A strict-correlation bound on the ground state of four electrons hopping on 7 sites of a simple cubic lattice

A finite lattice model has four spin-polarized electrons, at most one per site. The sites are A (1,0,0), B (1,0,1), C (0,0,2), D (1,0,2), E (0,1,2), F (1,0,3), G (2,0,3). The Coulomb pair energy 120/r is rounded to w = 120, 85, 69, 60, 54, 49, 40, 38 at squared distances r² = 1, 2, 3, 4, 5, 6, 9, 10. A trap 36r² around D gives the rounded site energies v = A 144, B 36, C 36, D 0, E 72, F 36, G 72. With n_i counting the particles on site i, the Hamiltonian is Ĥ = T + Σ v_i n_i + W, where W is the total repulsion and T hops with amplitude −t = −50 along the bonds AB, BD, CD, CE, DF, FG. E₀ is its lowest eigenvalue.

Bounds are rounded outwards (lower ones down, upper ones up). Gaps come from the printed numbers.

The pair energies are
    B  C   D   E   F   G
A 120 54  60  49  40  38
B     85 120  69  60  54
C        120 120  85  54
D             85 120  85
E                 69  49
F                    120

Upper bounds. Without hopping, the best configuration (list of occupied sites) is BEFG, with repulsion 69 + 60 + 54 + 69 + 49 + 120 = 421 and site energy 216, so E₀ ≤ 637. A trial vector from diagonalizing 35 states gives E₀ ≤ 467.44, with ⟨n⟩ = A 0.47, B 0.57, C 0.45, D 0.64, E 0.66, F 0.44, G 0.77. Gaps are relative to the 169.56 that hopping gains.

Lower bounds. For any potential u, Ĥ = (T + Σ (v_i + u_i) n_i) + (W − Σ u_i n_i). The first part describes free fermions, and is at least the sum of its lowest filled levels, which are rounded down here. The second is classical, and is at least its minimum over the 35 configurations.
1. Take u = 0. The filled levels sum to −76.76 + 0.85 + 9.98 + 62.09 = −3.84. The classical minimum is 364, at ACEG. So E₀ ≥ 360.16 (gap 63%).
2. Take u = −v, which leaves bare hopping. The filled levels sum to −100.00 − 50.00 − 50.00 + 0.00 = −200.00. The classical minimum is 421 + 216 = 637, at BEFG. So E₀ ≥ 437.00 (gap 18%).
3. Take the mean field of the trial occupations, Σ_{j≠i} w_ij ⟨n_j⟩, rounded and shifted: u = (0, 75, 99, 115, 29, 96, 2). The filled levels sum to 17.31 + 51.19 + 68.72 + 110.91 = 248.13. The classical minimum is 479 − 310 = 169, at ACDF. So E₀ ≥ 417.13 (gap 30%).
4. Maximize over u, which is Kohn–Sham theory with the strictly correlated functional, and round: u = (0, 96, 89, 120, 44, 71, 14). The filled levels sum to 17.02 + 55.84 + 78.79 + 116.79 = 268.44. The classical minimum is 444 − 256 = 188, at ABCF (tied with ACDG, ADEF, ADEG, BCEF, BCEG, BCFG and BDEG). So E₀ ≥ 456.44 (gap 6.5%).

Before u is rounded, mixtures of the free ground states and of the classical minima share one density, A 0.47, B 0.54, C 0.47, D 0.59, E 0.62, F 0.51, G 0.80 (uncertified). The determinant of the filled levels is itself a trial state, with energy at most 470.5. The gap of 11.00 has two sources: the trial vector lies 2.04 above step 4's sum of levels and 8.96 above its classical minimum. Eight of the vector's likeliest configurations are
configuration | repulsion W | Σu | W − Σu above its minimum | probability
BDEG | 120 + 69 + 54 + 85 + 85 + 49 = 462 | 274 | 0 | 0.152
ADEG | 60 + 49 + 38 + 85 + 85 + 49 = 366 | 178 | 0 | 0.139
ACDG | 54 + 60 + 38 + 120 + 54 + 85 = 411 | 223 | 0 | 0.082
BCDG | 85 + 120 + 54 + 120 + 54 + 85 = 518 | 319 | 11 | 0.076
BEFG | 69 + 60 + 54 + 69 + 49 + 120 = 421 | 225 | 8 | 0.069
BCFG | 85 + 60 + 54 + 85 + 54 + 120 = 458 | 270 | 0 | 0.061
ADEF | 60 + 49 + 40 + 85 + 120 + 69 = 423 | 235 | 0 | 0.060
BDEF | 120 + 69 + 60 + 85 + 120 + 69 = 523 | 331 | 4 | 0.056

Changing the hopping, with u optimized anew and each gap relative to that hopping's gain:
t | E₀ ≥, with u = 0 | E₀ ≥, best u | E₀ ≤ | gap
2 | 471.7 | 633.92 | 634.78 | 39%
8 | 467.9 | 615.48 | 621.25 | 37%
20 | 448.4 | 571.72 | 581.74 | 18%
50 | 360.1 | 456.44 | 467.44 | 6.5%
80 | 252.7 | 338.23 | 349.21 | 3.8%
200 | −212.3 | −139.97 | −128.82 | 1.5%